The order of the low levels of LiHeH₂⁵⁺ (line, R = 2.5 bohr)

Two electrons move in the continuum around fixed nuclei: He, H(1), Li and H(2) lie on a line in that order, with spacing R, where R = 2.5. In atomic units Ĥ = h₁ + h₂ + 1/r₁₂, with h = −∇²/2 − 2/r_He − 1/r_H(1) − 3/r_Li − 1/r_H(2). Energies omit the nuclear repulsion, 2/2.5 + 2·3/2.5 + 1/5 + 6/5 + 2/7.5 ≈ 4.867. The point group is C∞v, of whose rotations about the z axis only multiples of 45° are used to sort the states. Levels are numbered 1¹Σ⁺, 2¹Σ⁺, … in each sector. How much of their order can be proved?

Bounds are rounded outwards (lower ones down, upper ones up). Gaps come from the printed numbers.

The states of h below −1.12 are counted by the eigenvalues above 1 of its Birman–Schwinger kernel. Expanding that in 2024 Sturmians, with a bound on the rest, shows that eigenvalue number 25 is at most 0.967, so there are only 24: 10×σ + 5×π + 2×δ. Gaussian orbitals |i⟩ approximate those, and 5×σ + π more allow for correlation. Bounds on their residuals prove h ≥ Σ eᵢ|i⟩⟨i| − 1.12(1 − P), where P projects on all 31. These are the main ones used below, with their radius about the centre of charge, their mean inverse distance from each kind of centre (which shows where they sit) and their e:

orbital | √⟨r²⟩ | ⟨1/r_He⟩ | ⟨1/r_H(1)⟩ | ⟨1/r_Li⟩ | ⟨1/r_H(2)⟩ | e
1σ | 1.54 | 0.20 | 0.40 | 3.00 | 0.40 | −5.702
2σ | 3.55 | 1.94 | 0.44 | 0.21 | 0.14 | −3.156
3σ | 1.61 | 0.38 | 1.01 | 0.57 | 0.25 | −2.684
4σ | 3.16 | 0.17 | 0.29 | 0.69 | 0.81 | −2.377
1π | 2.1 | 0.20 | 0.39 | 0.78 | 0.35 | −2.252
5σ | 2.1 | 0.41 | 0.72 | 0.65 | 0.25 | −2.047
2π | 2.9 | 0.38 | 0.49 | 0.35 | 0.22 | −1.735

Without repulsion a configuration has its bare energy, the sum of its e. A state with an electron outside P is only known to lie above −5.702 − 1.12 = −6.822, a ceiling on every bound from these orbitals. Bazley's projection restores part of the repulsion: by Cauchy–Schwarz, 1/r₁₂ is at least the operator that is (Q r₁₂ Q)⁻¹ on a set Q of configurations and 0 elsewhere, so that replacement lowers every level. Here Q holds all 961 products, and the true Ĥ in the same space gives upper bounds (21 s). Each gap is relative to the level's distance below the one-electron ion at −5.700.

level | leading configuration (uncertified) | its bare energy | lower | upper | gap
1¹Σ⁺ | (1σ)² 96% | −5.702 − 5.702 = −11.404 | −9.835 | −9.668 | 4.2%
2¹Σ⁺ | 1σ 2σ over 99% | −5.702 − 3.156 = −8.858 | −8.653 | −8.646 | 0.24%
1³Σ⁺ | 1σ 2σ over 99% | −5.702 − 3.156 = −8.858 | −8.653 | −8.646 | 0.24%
2³Σ⁺ | 1σ 3σ 93% | −5.702 − 2.684 = −8.386 | −7.925 | −7.915 | 0.45%
3¹Σ⁺ | 1σ 3σ 90% | −5.702 − 2.684 = −8.386 | −7.907 | −7.892 | 0.68%
3³Σ⁺ | 1σ 4σ 93% | −5.702 − 2.377 = −8.079 | −7.546 | −7.533 | 0.71%
4¹Σ⁺ | 1σ 4σ 87% | −5.702 − 2.377 = −8.079 | −7.510 | −7.484 | 1.5%
1³Π | 1σ 1π 85% | −5.702 − 2.252 = −7.954 | −7.339 | −7.321 | 1.1%
1¹Π | 1σ 1π 73% | −5.702 − 2.252 = −7.954 | −7.307 | −7.279 | 1.8%
4³Σ⁺ | 1σ 5σ 89% | −5.702 − 2.047 = −7.749 | −7.257 | −7.241 | 1.0%
5¹Σ⁺ | 1σ 5σ 79% | −5.702 − 2.047 = −7.749 | −7.203 | −7.161 | 2.9%
2³Π | 1σ 2π 76% | −5.702 − 1.735 = −7.437 | −7.126 | −7.114 | 0.85%
2¹Π | 1σ 2π 64% | −5.702 − 1.735 = −7.437 | −7.115 | −7.097 | 1.3%

The same calculation puts every other level at −7.026 or above, so exactly 5·1 + 2·2 + 4·3 + 2·6 = 33 states lie lower, counting each level's spin and spatial degeneracy. The proved order is 1¹Σ⁺ < {2¹Σ⁺, 1³Σ⁺} < 2³Σ⁺ < 3¹Σ⁺ < 3³Σ⁺ < 4¹Σ⁺ < 1³Π < 1¹Π < 4³Σ⁺ < 5¹Σ⁺ < {2³Π, 2¹Π}, with overlapping enclosures in braces.

Separate Temple–Lehmann bounds with correlated Gaussians narrow 1¹Σ⁺ to [−9.6820041, −9.6819632], 1³Σ⁺ to [−8.6471196, −8.6470944] and 1³Π to [−7.32674, −7.32459].

Where one configuration makes up at least half of both a triplet and a singlet of the same symmetry, the best of these enclosures test Hund's rule. The means are those of the pure configuration in each spin:

configuration | levels | ⟨r₁₂⟩ | ⟨1/r₁₂⟩ | singlet − triplet | lower level
1σ 2σ | 1³Σ⁺, 2¹Σ⁺ | 4.93, 4.93 | 0.208, 0.208 | [−0.0059056, 0.0011196] | undecided
1σ 3σ | 2³Σ⁺, 3¹Σ⁺ | 2.32, 2.29 | 0.516, 0.570 | [0.008, 0.033] | triplet
1σ 4σ | 3³Σ⁺, 4¹Σ⁺ | 2.04, 1.99 | 0.584, 0.680 | [0.023, 0.062] | triplet
1σ 1π | 1³Π, 1¹Π | 1.72, 1.62 | 0.703, 0.815 | [0.01759, 0.04774] | triplet
1σ 5σ | 4³Σ⁺, 5¹Σ⁺ | 2.52, 2.48 | 0.522, 0.624 | [0.038, 0.096] | triplet
1σ 2π | 2³Π, 2¹Π | 3.48, 3.47 | 0.344, 0.355 | [−0.001, 0.029] | undecided